An electron and a repulsive charge in a disc with a magnetic field and a Robin wall: Temple and Lehmann bounds

In effective atomic units, H = ½(−i∇ + A)² + 1/r acts in the 2D continuum region r < 8, with ∂ψ/∂r = −½ψ at r = 8. The vector potential A_φ = 0.025r describes a uniform field B = 0.05. States go as e^(imφ). Enclose E, the second level with m = −3. Levels are counted within that sector.

Bounds, including intermediate ones, are rounded outwards (lower ones down, upper ones up). Gaps and percentages come from the printed numbers.

If E < ρ ≤ E₃, the third level, then (H − E)(H − ρ) ≥ 0. That gives Temple's E ≥ ⟨H⟩ − variance/(ρ − ⟨H⟩) whenever ⟨H⟩ < ρ. Here ½(m/r + A_φ)² = 4.5/r² − 0.075 + 0.0003125r². Since 1/r − 0.075 + 0.0003125r² ≥ 0.07, and the third level without it is at least 1.07, E₃ ≥ 1.140. Take ρ = 1.14.

Put r = 8x and write the radial function as r³ f(x). On 0 < x < 1,
  Hf = [−25x f″ − 175f′ + (400 − 240x + 64x³)f]/(3200x).
The measure is x⁷ dx, and f needs f′(1) = −7f(1). The first four basis functions are
  f₁ = 8 − 7x,  Hf₁ = (177/128)/x − 59/40 + (21/40)x + (4/25)x² − (7/50)x³
  f₂ = 9x − 8x²,  Hf₂ = −(63/128)/x + 17/8 − (67/40)x + (3/5)x² + (9/50)x³ − (4/25)x⁴
  f₃ = 10x² − 9x³,  Hf₃ = −5/4 + (403/128)x − (15/8)x² + (27/40)x³ + (1/5)x⁴ − (9/50)x⁵
  f₄ = 11x³ − 10x⁴,  Hf₄ = −(297/128)x + (9/2)x² − (83/40)x³ + (3/4)x⁴ + (11/50)x⁵ − (1/5)x⁶
i, j | ⟨fᵢ, fⱼ⟩ | ⟨fᵢ, Hfⱼ⟩ | ⟨Hfᵢ, Hfⱼ⟩
1, 1 | 41/90 | 13111817/88704000 | ≈0.0487680822
1, 2 | 43/110 | 280217/2196480 | ≈0.0429075667
2, 2 | 113/330 | 590773/5125120 | ≈0.0417756501
1, 3 | 15/44 | 307891/2745600 | ≈0.0388436693
2, 3 | 521/1716 | 480741/4576000 | ≈0.0407882656
3, 3 | 149/546 | 1263359/12812800 | ≈0.0421930871
1, 4 | 47/156 | 640603/6406400 | ≈0.0358716727
2, 4 | 99/364 | 9269861/96096000 | ≈0.0399425905
3, 4 | 45/182 | 1102111/11880960 | ≈0.0432475075
4, 4 | 19/84 | 15874093/178214400 | ≈0.0459801693

The 2×2 secular equation ε² − 1.06387ε + 0.239744 ≈ 0 has roots 0.32407 and 0.73981 (rounded up), so E ≤ 0.73981. Lehmann's vector, which maximizes the Temple bound, is near
  f = 6f₁ − 7f₂ = 48 − 105x + 56x²,
  Hf = (1503/128)/x − 949/40 + (119/8)x − (81/25)x² − (21/10)x³ + (28/25)x⁴,
with ⟨H⟩ ≈ 0.7396 and variance 0.03250. Subtracting 0.03250/0.4004 ≈ 0.0812 gives E ≥ 0.6584.
The 3×3 secular equation ε³ − 2.400172ε² + 1.654869ε − 0.3177595 ≈ 0 has roots 0.32288, 0.73104 and 1.3463 (rounded up), so E ≤ 0.73104. Lehmann's vector is near
  f = 14f₁ − 25f₂ + 10f₃ = 112 − 323x + 300x² − 90x³,
  Hf = (4053/128)/x − 3451/40 + (25827/320)x − (3151/100)x² + (29/100)x³ + 6x⁴ − (9/5)x⁵,
with ⟨H⟩ ≈ 0.7330 and variance 0.01539. Subtracting 0.01539/0.407 ≈ 0.0378 gives E ≥ 0.6952.
The 4×4 secular equation ε⁴ − 4.54649ε³ + 6.75372ε² − 3.80479ε + 0.666568 ≈ 0 has roots 0.32288, 0.71995, 1.3032 and 2.2006 (rounded up), so E ≤ 0.71995. Lehmann's vector is near
  f = f₁ + 21f₂ − 44f₃ + 21f₄ = 8 + 182x − 608x² + 627x³ − 210x⁴,
  Hf = −(573/64)/x + 1963/20 − (142021/640)x + (4744/25)x² − (13927/200)x³ + (359/100)x⁴ + (627/50)x⁵ − (21/5)x⁶,
with ⟨H⟩ ≈ 0.72043 and variance 8.878e-4. Subtracting 8.878e-4/0.4196 ≈ 0.00212 gives E ≥ 0.71831.

More polynomials close the gap, which is given relative to Δ = E₃ − E ≈ 0.538:
functions | Ritz upper | Temple with Ritz's vector | Lehmann lower | gap/Δ | seconds
2 | 0.740 | 0.658 | 0.658 | 0.15 | 0.002
3 | 0.732 | 0.689 | 0.697 | 0.065 | 0.003
4 | 0.7200 | 0.7171 | 0.7183 | 0.0032 | 0.004
5 | 0.71981 | 0.71859 | 0.71899 | 0.0015 | 0.006
7 | 0.7196854 | 0.7196749 | 0.7196780 | 1.4e-5 | 0.01
9 | 0.719684863 | 0.719684826 | 0.719684838 | 4.6e-8 | 0.02

The lower bound that each floor gives, with four functions (the last is min Hψ/ψ for a polynomial with two nodes):
floor | ρ | Lehmann
potential's minimum | 1.14 | 0.71835
local energy | 1.257 | 0.71884
At ρ = 1.14, raising the lower bound from 0.7183 to 0.719684838 closes 81% of the 4-function gap.

Local-energy bounds on the lowest level at five values of m:
m | lower | upper
1 | 0.30261 | 0.30262
0 | 0.25952 | 0.25953
−1 | 0.25261 | 0.25262
−2 | 0.27598 | 0.27599
−3 | 0.32286 | 0.32287
So E lies above the lowest levels of m = 1, 0, −1, −2 and −3.